Bazley's projection for a perturbed Coulomb problem in three dimensions

(a) A particle in three dimensions has H = −∇² + V with V = V₀ + P, V₀ = −2/r and P = 3r/(r + 1) (ħ²/2m = 1). E₀ is its lowest energy. Bound E₀ from below using only matrix elements of 1/P.
(b) As in (a), with V₀ = −4/r.
(c) As in (a), with V₀ = −6/r.

Bounds are rounded outwards (lower ones down, upper ones up). Gaps and percentages come from the rounded numbers as printed.

(a) The ground state has no node, so work among radial states. Here ∇²ψ = ψ″ + 2ψ′/r, with weight r².

With V₀ alone the levels are eₙ = −1/(n + 1)², so E₀ ≥ −1. As P > 0, Cauchy–Schwarz gives P ≥ Σ|φᵢ⟩(M⁻¹)ᵢⱼ⟨φⱼ| over the first few eigenfunctions, with Mᵢⱼ = (φᵢ, φⱼ/P). This leaves all other levels unmoved. Here 1/P = 1/3 + 1/(3r). In units of ‖φ₀‖², the weighted integral of rⁿe^(−kr) is 4(n + 2)!/k^(n + 3).

Start with φ₀ = e^(−r):
  M₀₀ = ∫(1/(3r) + 1/3)e^(−2r) = 1/3 + 1/3 = 2/3
The lowest level moves to −1 + 3/2 = 1/2, but e₁ = −1/4 stays put and caps the bound.

Add φ₁ = (1 − r/2)e^(−r/2), of energy −1/4 and squared norm 8:
  M₀₁ = ∫(1/(3r) + 1/6 − r/6)e^(−3r/2) = 16/27 + 32/81 − 64/81 = 16/81
  M₁₁ = ∫(1/(3r) − r/4 + r²/12)e^(−r) = 4/3 − 6 + 8 = 10/3
On this span the operator is diag(e) + M⁻¹diag(‖φ‖²) = [[3773/7162, −2592/3581], [−324/3581, 31411/14324]]. Its characteristic equation 28648E² − 77914E + 31219 = 0 has no root below 0.488, but e₂ = −1/9 stays put and caps the bound.

Upper bound. Take ψ = (1 + r)φ with φ = e^(−2r), where the prefactor cancels the denominator of P. Averaging over the normalized φ², ⟨rⁿ⁺¹⟩/⟨rⁿ⟩ = (n + 3)/4, so ⟨1/r⟩ = 2, ⟨r⟩ = 3/4 and ⟨r²⟩ = 3/4. Then
  norm = ⟨r² + 2r + 1⟩ = 3/4 + 3/2 + 1 = 13/4
  kinetic = ⟨4r² + 4r + 1⟩ = 3 + 3 + 1 = 7
  potential = ⟨3r² + r − 4 − 2/r⟩ = 9/4 + 3/4 − 4 − 4 = −5
and E₀ ≤ (7 − 5)/(13/4) = 8/13 < 0.62.

So −0.12 ≤ E₀ ≤ 0.62, a gap of 47% of the shift that P causes (1.57). Numerically (uncertified) E₀ ≈ 0.567. On the same scale the lower bounds −1.00, −0.25 and −0.12 miss it by 100%, 52% and 44%, and the upper by 3.4%.

(b) With V₀ alone the levels are eₙ = −4/(n + 1)², so E₀ ≥ −4. Here 1/P = 1/3 + 1/(3r). In units of ‖φ₀‖², the weighted integral of rⁿe^(−kr) is 32(n + 2)!/k^(n + 3).

Start with φ₀ = e^(−2r):
  M₀₀ = ∫(1/(3r) + 1/3)e^(−4r) = 2/3 + 1/3 = 1
The lowest level moves to −4 + 1 = −3, which is under e₁ = −1 and so bounds E₀.

Add φ₁ = (1 − r)e^(−r), of energy −1 and squared norm 8:
  M₀₁ = ∫(1/(3r) − r/3)e^(−3r) = 32/27 − 64/81 = 32/81
  M₁₁ = ∫(1/(3r) − 1/3 − r/3 + r²/3)e^(−2r) = 8/3 − 8/3 − 4 + 8 = 4
On this span the operator is diag(e) + M⁻¹diag(‖φ‖²) = [[−18659/6305, −5184/6305], [−648/6305, 6817/6305]]. Its characteristic equation 6305E² + 11842E − 20707 = 0 has no root below −2.99, which is under e₂ = −4/9 and so bounds E₀.

Upper bound. Take ψ = (1 + 4r/3 + r²/3)φ with φ = e^(−3r), where the prefactor cancels the denominator of P. Averaging over the normalized φ², ⟨rⁿ⁺¹⟩/⟨rⁿ⟩ = (n + 3)/6, so ⟨1/r⟩ = 3, ⟨r⟩ = 1/2, ⟨r²⟩ = 1/3, ⟨r³⟩ = 5/18 and ⟨r⁴⟩ = 5/18. Then
  norm = ⟨r⁴/9 + 8r³/9 + 22r²/9 + 8r/3 + 1⟩ = 5/162 + 20/81 + 22/27 + 4/3 + 1 = 185/54
  kinetic = ⟨r⁴ + 20r³/3 + 130r²/9 + 100r/9 + 25/9⟩ = 5/18 + 50/27 + 130/27 + 50/9 + 25/9 = 275/18
  potential = ⟨r⁴/3 + 17r³/9 + 13r²/9 − 61r/9 − 32/3 − 4/r⟩ = 5/54 + 85/162 + 13/27 − 61/18 − 32/3 − 12 = −4043/162
and E₀ ≤ (275/18 − 4043/162)/(185/54) = −1568/555 < −2.825.

So −2.990 ≤ E₀ ≤ −2.825, a gap of 14% of the shift that P causes (1.16). Numerically (uncertified) E₀ ≈ −2.8373. On the same scale the lower bounds −4.000, −3.000 and −2.990 miss it by 100%, 14% and 13%, and the upper by 1.1%.

(c) With V₀ alone the levels are eₙ = −9/(n + 1)², so E₀ ≥ −9. Here 1/P = 1/3 + 1/(3r). In units of ‖φ₀‖², the weighted integral of rⁿe^(−kr) is 108(n + 2)!/k^(n + 3).

Start with φ₀ = e^(−3r):
  M₀₀ = ∫(1/(3r) + 1/3)e^(−6r) = 1 + 1/3 = 4/3
The lowest level moves to −9 + 3/4 = −33/4, which is under e₁ = −9/4 and so bounds E₀.

Add φ₁ = (1 − 3r/2)e^(−3r/2), of energy −9/4 and squared norm 8:
  M₀₁ = ∫(1/(3r) − 1/6 − r/2)e^(−9r/2) = 16/9 − 32/81 − 64/81 = 16/27
  M₁₁ = ∫(1/(3r) − 2/3 − r/4 + 3r²/4)e^(−3r) = 4 − 16/3 − 2 + 8 = 14/3
On this span the operator is diag(e) + M⁻¹diag(‖φ‖²) = [[−17559/2140, −432/535], [−54/535, −927/2140]]. Its characteristic equation 8560E² + 73944E + 29727 = 0 has no root below −8.22, which is under e₂ = −1 and so bounds E₀.

Upper bound. Take ψ = (1 + 4r/3 + r²/3)φ with φ = e^(−4r), where the prefactor cancels the denominator of P. Averaging over the normalized φ², ⟨rⁿ⁺¹⟩/⟨rⁿ⟩ = (n + 3)/8, so ⟨1/r⟩ = 4, ⟨r⟩ = 3/8, ⟨r²⟩ = 3/16, ⟨r³⟩ = 15/128 and ⟨r⁴⟩ = 45/512. Then
  norm = ⟨r⁴/9 + 8r³/9 + 22r²/9 + 8r/3 + 1⟩ = 5/512 + 5/48 + 11/24 + 1 + 1 = 1317/512
  kinetic = ⟨16r⁴/9 + 112r³/9 + 260r²/9 + 224r/9 + 64/9⟩ = 5/32 + 35/24 + 65/12 + 28/3 + 64/9 = 6761/288
  potential = ⟨r⁴/3 + 5r³/3 − r²/3 − 35r/3 − 16 − 6/r⟩ = 15/512 + 25/128 − 1/16 − 35/8 − 16 − 24 = −22637/512
and E₀ ≤ (6761/288 − 22637/512)/(1317/512) < −8.061.

So −8.220 ≤ E₀ ≤ −8.061, a gap of 17% of the shift that P causes (0.922). Numerically (uncertified) E₀ ≈ −8.0777. On the same scale the lower bounds −9.000, −8.250 and −8.220 miss it by 100%, 19% and 15%, and the upper by 1.8%.